Temple's inequality by Wick ordering in two dimensions

(a) A particle in two dimensions has H = −∇² + V with V = x²y²/10 + y⁴ + x² + xy/5 + 4y² (ħ²/2m = 1). E₀ is its lowest energy. Enclose E₀ from the mean and variance of H in a Gaussian.
(b) As in (a), with V = x²y²/10 + y⁴ + x² + xy/2 + 4y².
(c) As in (a), with V = x²y²/10 + y⁴ + x² + xy + 4y².

Bounds are rounded outwards (lower ones down, upper ones up), and energy variances are rounded up. Gaps and percentages come from the rounded numbers as printed.

(a) The ground state is unchanged by every reversal of coordinates that keeps V; let E₁ be the next such level. With V₀ = x² + 4y²,
  V − V₀ = y⁴ + (1/10)(xy + 1)² − 1/10
V₀'s first such excited state is the one that grows as x² times its Gaussian, at 1 + 2 + 2 + 2 = 7, so E₁ ≥ 7 − 1/10 = 69/10 = ρ. If E₁ ≥ ρ, then (H − E₀)(H − ρ) ≥ 0, so a state of mean energy η < ρ and variance σ² gives Temple's bounds η − σ²/(ρ − η) ≤ E₀ ≤ η.

If a Gaussian φ² gives x the variance α, the Wick powers :x²: = x² − α, :x³: = x³ − 3αx and :x⁴: = x⁴ − 6αx² + 3α² are orthogonal, with ⟨(:xⁿ:)²⟩ = n!αⁿ. Mixed powers are their products. In them, the constant term of Hφ/φ is η and the rest gives σ².

Take φ = e^(−x²/2 − 5y²/4), with variances (1/2, 1/5). Then
  Hφ/φ = x²y²/10 + y⁴ + xy/5 − 9y²/4 + 7/2
    = (1/10):x²y²: + :y⁴: + (1/50):x²: + (1/5):xy: − :y²: + 159/50
  σ² = (1/10)²(1/25) + (24/625) + (1/50)²(1/2) + (1/5)²(1/10) + (2/25) ≤ 0.123
with 65% of that from :y²:. So η = 159/50 and E₀ ≥ 159/50 − 0.123/(69/10 − 159/50) = 19511/6200 > 3.1469.

Take φ = e^(−x²/2 − 7y²/6), with variances (1/2, 3/14). Then
  Hφ/φ = x²y²/10 + y⁴ + xy/5 − 13y²/9 + 10/3
    = (1/10):x²y²: + :y⁴: + (3/140):x²: + (1/5):xy: − (137/1260):y²: + 18653/5880
  σ² = (1/10)²(9/196) + (243/4802) + (3/140)²(1/2) + (1/5)²(3/28) + (137/1260)²(9/98) ≤ 0.0567
with 89% of that from :y⁴:. So η = 18653/5880 and E₀ ≥ 18653/5880 − 0.0567/(69/10 − 18653/5880) > 3.1570.

So 3.1570 ≤ E₀ ≤ 3.1723, a gap of 0.48% of the zero-point energy. Numerically (uncertified) E₀ ≈ 3.16897. On the same scale the lower bounds 3.1469 and 3.1570 miss it by 0.70% and 0.38%, and the upper bounds 3.1800 and 3.1723 by 0.35% and 0.11%.

(b) With V₀ = x² + 4y²,
  V − V₀ = y⁴ + (1/10)(xy + 5/2)² − 5/8
V₀'s first such excited state is the one that grows as x² times its Gaussian, at 1 + 2 + 2 + 2 = 7, so E₁ ≥ 7 − 5/8 = 51/8 = ρ.

Take φ = e^(−x²/2 − y²), with variances (1/2, 1/4). Then
  Hφ/φ = x²y²/10 + y⁴ + xy/2 + 3
    = (1/10):x²y²: + :y⁴: + (1/40):x²: + (1/2):xy: + (31/20):y²: + 16/5
  σ² = (1/10)²(1/16) + (3/32) + (1/40)²(1/2) + (1/2)²(1/8) + (31/20)²(1/8) ≤ 0.427
with 70% of that from :y²:. So η = 16/5 and E₀ ≥ 16/5 − 0.427/(51/8 − 16/5) = 9733/3175 > 3.0655.

Take φ = e^(−x²/2 − 6y²/5), with variances (1/2, 5/24). Then
  Hφ/φ = x²y²/10 + y⁴ + xy/2 − 44y²/25 + 17/5
    = (1/10):x²y²: + :y⁴: + (1/48):x²: + (1/2):xy: − (23/50):y²: + 3047/960
  σ² = (1/10)²(25/576) + (625/13824) + (1/48)²(1/2) + (1/2)²(5/48) + (23/50)²(25/288) ≤ 0.0903
with 50% of that from :y⁴:. So η = 3047/960 and E₀ ≥ 3047/960 − 0.0903/(51/8 − 3047/960) > 3.1457.

So 3.1457 ≤ E₀ ≤ 3.1740, a gap of 0.89% of the zero-point energy. Numerically (uncertified) E₀ ≈ 3.16559. On the same scale the lower bounds 3.0655 and 3.1457 miss it by 3.2% and 0.63%, and the upper bounds 3.2000 and 3.1740 by 1.1% and 0.27%.

(c) With V₀ = 25x²/36 + 4y²,
  V − V₀ = (y² − 1/2)² + x²y²/10 + (11/36)(x + 18y/11)² + 2y²/11 − 1/4
V₀'s first such excited state is the one that grows as x² times its Gaussian, at 5/6 + 2 + 5/3 + 5/3 = 37/6, so E₁ ≥ 37/6 − 1/4 > 59/10 = ρ.

Take φ = e^(−x²/2 − y²), with variances (1/2, 1/4). Then
  Hφ/φ = x²y²/10 + y⁴ + xy + 3
    = (1/10):x²y²: + :y⁴: + (1/40):x²: + :xy: + (31/20):y²: + 16/5
  σ² = (1/10)²(1/16) + (3/32) + (1/40)²(1/2) + (1/8) + (31/20)²(1/8) ≤ 0.52
with 58% of that from :y²:. So η = 16/5 and E₀ ≥ 16/5 − 0.52/(59/10 − 16/5) = 406/135 > 3.007.

Take φ = e^(−x²/2 − 9y²/8), with variances (1/2, 2/9). Then
  Hφ/φ = x²y²/10 + y⁴ + xy − 17y²/16 + 13/4
    = (1/10):x²y²: + :y⁴: + (1/45):x²: + :xy: + (77/240):y²: + 3427/1080
  σ² = (1/10)²(4/81) + (128/2187) + (1/45)²(1/2) + (1/9) + (77/240)²(8/81) ≤ 0.181
with 61% of that from :xy:. So η = 3427/1080 and E₀ ≥ 3427/1080 − 0.181/(59/10 − 3427/1080) > 3.106.

So 3.106 ≤ E₀ ≤ 3.174, a gap of 2.2% of the zero-point energy. Numerically (uncertified) E₀ ≈ 3.1534. On the same scale the lower bounds 3.007 and 3.106 miss it by 4.6% and 1.5%, and the upper bounds 3.200 and 3.174 by 1.5% and 0.65%.